Checking a proposed bound for the XYZ model on an open chain of three sites

Each site has a spin ½ with Pauli matrices X, Y, Z, and a string is a product of these. A bound on the lowest eigenvalue E₀ is claimed by adding the numbered lines. Is the proof sound, and is the claim true?
  (a) H = 2X₁X₂ + 2X₂X₃ + Y₁Y₂ + Y₂Y₃ + 4Z₁Z₂ + 4Z₂Z₃
    (1) 2X₁X₂ + Y₁Y₂ + 4Z₁Z₂ ≥ −5, as the strings commute, and their product keeps the three terms from all being negative
    (2) 2X₂X₃ ≥ −2
    (3) 4Z₂Z₃ ≥ −4
    (4) Y₂Y₃ ≥ −1
    Claim: E₀ ≥ −12
  (b) H = 2X₁X₂ + 2X₂X₃ + Y₁Y₂ + Y₂Y₃ + Z₁Z₂ + Z₂Z₃
    (1) 2X₁X₂ + Z₂Z₃ ≥ −√5, as these anticommute
    (2) Z₁Z₂ + Y₂Y₃ ≥ −√2, as these anticommute
    (3) Y₁Y₂ + 2X₂X₃ ≥ −√5, as these anticommute
    Claim: E₀ ≥ −√2 − 2√5
  (c) H = −4X₁X₂ − 4X₂X₃ − 2Y₁Y₂ − 2Y₂Y₃ + 4Z₁Z₂ + Z₂Z₃
    (1) −4X₁X₂ − 2Y₂Y₃ ≥ −4, as when one string is ±1 the rest have mean 0
    (2) 4Z₁Z₂ − 4X₂X₃ ≥ −4√2, as these anticommute
    (3) −2Y₁Y₂ + Z₂Z₃ ≥ −2, as when one string is ±1 the rest have mean 0
    Claim: E₀ ≥ −6 − 4√2

Proved bounds are rounded outwards (lower ones down, upper ones up). Percentages come from the rounded numbers as printed.

(a) Line by line:
(1) (X₁X₂)(Y₁Y₂) = −Z₁Z₂, so when the first two terms are negative the third is negative too. The least value is −7, not −5.
(2) (2X₂X₃)² = 4, so the minimum is −2.
(3) (4Z₂Z₃)² = 16, so the minimum is −4.
(4) (Y₂Y₃)² = 1, so the minimum is −1.
The left sides add up to H. With line (1) corrected, the argument proves only E₀ ≥ −7 − 2 − 4 − 1 = −14, against the claimed −12.

For an upper bound, take the state (unnormalized, with Z = 1 on ↑):
  |↑↓↓⟩ − 3|↓↑↓⟩ + |↓↓↑⟩ on sites 1, 2 and 3, with ⟨X₁X₂⟩ = ⟨Y₁Y₂⟩ = ⟨X₂X₃⟩ = ⟨Y₂Y₃⟩ = −6/11, ⟨Z₁Z₂⟩ = ⟨Z₂Z₃⟩ = −9/11
This gives ⟨H⟩ = 2·(−6/11) + 2·(−6/11) − 6/11 − 6/11 + 4·(−9/11) + 4·(−9/11) = −108/11 ≤ −9.8181. That does not contradict the claim.

On any set of mutually anticommuting strings P, Σ⟨P⟩² ≤ 1, because the operator Σ⟨P⟩P has the mean Σ⟨P⟩² and squares to that same number. These inequalities can be added with weights. The weighted sets
  2 × {X₂X₃, Z₁Z₂}
  2 × {X₁X₂, Z₂Z₃}
  1 × {Y₁Y₂, Z₂Z₃}
  1 × {Y₂Y₃, Z₁Z₂}
add up to 2⟨X₁X₂⟩² + 2⟨X₂X₃⟩² + ⟨Y₁Y₂⟩² + ⟨Y₂Y₃⟩² + 3⟨Z₁Z₂⟩² + 3⟨Z₂Z₃⟩² ≤ 6. By Cauchy–Schwarz, with each squared coupling divided by its coefficient in that sum,
  ⟨H⟩² ≤ 6·(4/2 + 4/2 + 1 + 1 + 16/3 + 16/3) = 100,
so E₀ ≥ −10. The claim is true, though its proof was not sound.

Hence −10 ≤ E₀ ≤ −9.8181, a gap of 1.9% of the trial energy's depth below the spectrum's mean (at 0). Numerically (uncertified) E₀ ≈ −9.8487, so the lower bound has 83% of the slack.

(b) Line by line:
(1) (2X₁X₂ + Z₂Z₃)² = 5, so the minimum is −√5.
(2) (Z₁Z₂ + Y₂Y₃)² = 2, so the minimum is −√2.
(3) (Y₁Y₂ + 2X₂X₃)² = 5, so the minimum is −√5.
The left sides add up to H. So the proof is sound, and E₀ ≥ −√2 − 2√5 ≥ −5.8864.

For an upper bound, take the state:
  |↑↑↑⟩ − 4|↑↓↓⟩ + 7|↓↑↓⟩ − 4|↓↓↑⟩ on sites 1, 2 and 3, with ⟨X₁X₂⟩ = ⟨X₂X₃⟩ = −32/41, ⟨Y₁Y₂⟩ = ⟨Z₁Z₂⟩ = ⟨Y₂Y₃⟩ = ⟨Z₂Z₃⟩ = −24/41
This gives ⟨H⟩ = 2·(−32/41) + 2·(−32/41) − 24/41 − 24/41 − 24/41 − 24/41 = −224/41 ≤ −5.4634.

Hence −5.8864 ≤ E₀ ≤ −5.4634, a gap of 7.7% of the trial energy's depth below the spectrum's mean (at 0). Numerically E₀ ≈ −5.4641, so the lower bound has over 99% of the slack.

(c) Line by line:
(1) (−4X₁X₂ − 2Y₂Y₃)² = 20, so the minimum is −2√5, not −4. It is reached where no one string is ±1.
(2) (4Z₁Z₂ − 4X₂X₃)² = 32, so the minimum is −4√2.
(3) (−2Y₁Y₂ + Z₂Z₃)² = 5, so the minimum is −√5, not −2. It is reached where no one string is ±1.
The left sides add up to H. With lines (1) and (3) corrected, the argument proves only E₀ ≥ −2√5 − 4√2 − √5 = −4√2 − 3√5 ≥ −12.3651, against the claimed −6 − 4√2 ≈ −11.6569.

For an upper bound, take the state:
  3|↑↑↓⟩ + 7|↑↓↑⟩ − |↑↓↓⟩ + 5|↓↑↑⟩ − 2|↓↑↓⟩ − |↓↓↑⟩ + |↓↓↓⟩ on sites 1, 2 and 3, with ⟨X₁X₂⟩ = 8/9, ⟨Y₁Y₂⟩ = 34/45, ⟨Z₁Z₂⟩ = −34/45, ⟨X₂X₃⟩ = 28/45, ⟨Y₂Y₃⟩ = 2/5, ⟨Z₂Z₃⟩ = −2/5
This gives ⟨H⟩ = −4·(8/9) − 4·(28/45) − 2·(34/45) − 2·(2/5) + 4·(−34/45) − 2/5 = −106/9 ≤ −11.7777. That is below the claimed bound, so the claim is false.

Hence −12.3651 ≤ E₀ ≤ −11.7777, a gap of 5.0% of the trial energy's depth below the spectrum's mean (at 0). Numerically E₀ ≈ −11.8102, so the lower bound has 94% of the slack.